SU(4) electrons at fillings 2/5, 2/3 and 5/3 of the n = 2 Landau level, in a square quantum well

Electrons with four degenerate flavours on the infinite plane are confined to the n = 2 Landau level, with ν particles per flux quantum. Lengths are in magnetic lengths ℓ, and energies in e²/ℓ. The heights z and z′ are averaged over the lowest subband of a well of width 2, with density ∝ sin²(πz/2). The pair potential is v(r) = ⟨1/√(r² + (z − z′)²)⟩, with transform v̂(k) = (2π/k)⟨exp(−k|z − z′|)⟩. The level's form factor is F = 1 − x + (1/8)x², with x = k². We bound ε, the least interaction energy per particle less the uniform mean field, over all flavour states, in this projected model.

Bounds are rounded outwards: lower ones and their terms down, and upper ones (the trial states' energies) up. Gaps and percentages come from the printed numbers.

The guiding centres Rⱼ have a structure factor s = ⟨|Σⱼ exp(ik·Rⱼ)|²⟩/N ≥ 0, averaged over angles and without the mean density's peak. Write x = k² and [f] = ∫s f exp(−x/2) dx. A particle has on average aₘ = 2ν − 2(−1)ᵐ + [Lₘ] ≥ 0 partners of relative angular momentum m, with Laguerre's Lₘ(x). Swapping a pair's flavours gives −(−1)ᵐ, so the SU(4) generators' structure factor, also nonnegative, has moments [Lₘ]′ = 15/2 − (5/4)aₘ for even m and −15/2 + (3/4)aₘ for odd m. With U = (1 − x + (1/8)x²)² v̂/(4π), ε = ε₀ + [U]/2, where ε₀ = −½∫U exp(−x/2) dx = −0.29002, rounded down. Since s ≥ 0, any W ≤ U has [W] ≤ [U], and any Y ≥ 0 has [Y] ≥ 0. A certificate is a W whose moment the constraints bound from below. Interval arithmetic proves each inequality for all x > 0.

ν = 2/5.
W = 0.0250575L₀ + 0.01467L₂ + 0.00367L₃ + 0.02051L₄ + 0.00422L₅ = 0.0681275 − 0.14349x + 0.19094x²/2 − 0.12791x³/6 + 0.04161x⁴/24 − 0.00422x⁵/120 ≤ U
Y = 0.00001L₀ ≥ 0

x | 0.5 | 1.2 | 2.5 | 4 | 7 | 9.6 | 15.4
U | 0.1522 | 0.0001 | 0.0938 | 0.1275 | 0.0013 | 0.5352 | 9.698
W | 0.0177 | 0.0001 | 0.0373 | 0.0651 | 0.0012 | 0.4862 | 9.694
Y | 0.00001 | 0.00001 | 0.00001 | 0.00001 | 0.00001 | 0.00001 | 0.00001

So [W] − [Y]′ = 0.10462 − 0.136255ν + 0.02507a₀ + 0.01467a₂ + 0.00367a₃ + 0.02051a₄ + 0.00422a₅, and ε ≥ −0.29002 + 0.02505 = −0.26497.

ν = 2/3.
W = 0.0177L₀ + 0.0113L₂ + 0.017L₄ + 0.0025L₅ = 0.0485 − 0.1031x + 0.1383x²/2 − 0.093x³/6 + 0.0295x⁴/24 − 0.0025x⁵/120 ≤ U

x | 0.5 | 1.2 | 2.5 | 4 | 7.3 | 9.5 | 20
U | 0.1522 | 0.0001 | 0.0938 | 0.1275 | 0.0103 | 0.4899 | 31.78
W | 0.0124 | 0.0001 | 0.0267 | 0.0438 | 0.0098 | 0.4201 | 31.65

So [W] = 0.087 − 0.097ν + 0.0177a₀ + 0.0113a₂ + 0.017a₄ + 0.0025a₅, and ε ≥ −0.29002 + 0.01116 = −0.27886.

ν = 5/3. No short certificate was found that gains much.

Upper bounds come from Hartree–Fock states with full flavours and one partly filled. Uniform occupation f of a flavour gives its particles fε₀.

State | ν = 2/5 | ν = 2/3 | ν = 5/3
uniform occupation | −0.1160 | −0.1933 | −0.2513
stripes | −0.2342 (period 6.2) | −0.2576 (period 6.2) | −0.2770 (period 6.2)
triangular Wigner crystal | −0.2208 | −0.2530 (of holes) | −0.2752 (of holes)
triangular crystal of 2-particle bubbles | −0.2356 | −0.2622 (of holes) | −0.2788 (of holes)
triangular crystal of 3-particle bubbles | −0.2386 | −0.2593 (of holes) | −0.2777 (of holes)
triangular crystal of 4-particle bubbles | −0.2283 | −0.2487 (of holes) | −0.2735 (of holes)

Optimized lower bounds follow, first from the pair constraints up to a given m, and last with one group of them left out.

Constraints | ν = 2/5 | ν = 2/3 | ν = 5/3 | Time
s ≥ 0 alone | −0.2901 | −0.2901 | −0.2901 | –
m ≤ 1 | −0.2901 | −0.2901 | −0.2901 | 0.1 s
m ≤ 3 | −0.2901 | −0.2901 | −0.2901 | 0.1 s
m ≤ 5 | −0.2650 | −0.2788 | −0.2901 | 0.08 s
m ≤ 7 | −0.2647 | −0.2788 | −0.2901 | 0.1 s
m ≤ 11 | −0.2645 | −0.2788 | −0.2901 | 0.2 s
m ≤ 15 | −0.2645 | −0.2788 | −0.2901 | 0.2 s
m ≤ 19 | −0.2645 | −0.2788 | −0.2901 | 0.3 s
m ≤ 18 without aₘ ≥ 0 | −0.2901 | −0.2901 | −0.2901 | –
m ≤ 19 without the flavour channel | −0.2645 | −0.2788 | −0.2901 | –

With gaps relative to the best trial energy:
At ν = 2/5, −0.2645 ≤ ε ≤ −0.2386 (11%); at maximal polarization, the pair constraints of the one partly filled flavour give ε ≥ −0.2644.
At ν = 2/3, −0.2788 ≤ ε ≤ −0.2622 (6.3%); at maximal polarization, the pair constraints of the one partly filled flavour give ε ≥ −0.2736.
At ν = 5/3, −0.2901 ≤ ε ≤ −0.2788 (4.1%); at maximal polarization, the pair constraints of the one partly filled flavour give ε ≥ −0.2835.

The first amplitudes at the relaxations' optima are uncertified, and 0 means under 0.0005. They're left out for ν = 5/3.

m | 0 | 1 | 2 | 3 | 4 | 5 | 6 | 7
pseudopotential Vₘ | 0.443 | 0.348 | 0.336 | 0.301 | 0.292 | 0.249 | 0.222 | 0.202
ν = 2/5: aₘ with pair constraints | 0 | 1.74 | 0 | 0 | 0 | 0 | 0 | 3.46
in the best trial state | 0 | 1.54 | 0 | 0.87 | 0 | 1.00 | 0 | 1.50
ν = 2/3: aₘ with pair constraints | 0 | 2.75 | 0 | 1.93 | 0 | 0 | 3.74 | 1.88
in the best trial state | 0 | 2.52 | 0 | 2.19 | 0 | 2.54 | 0 | 2.81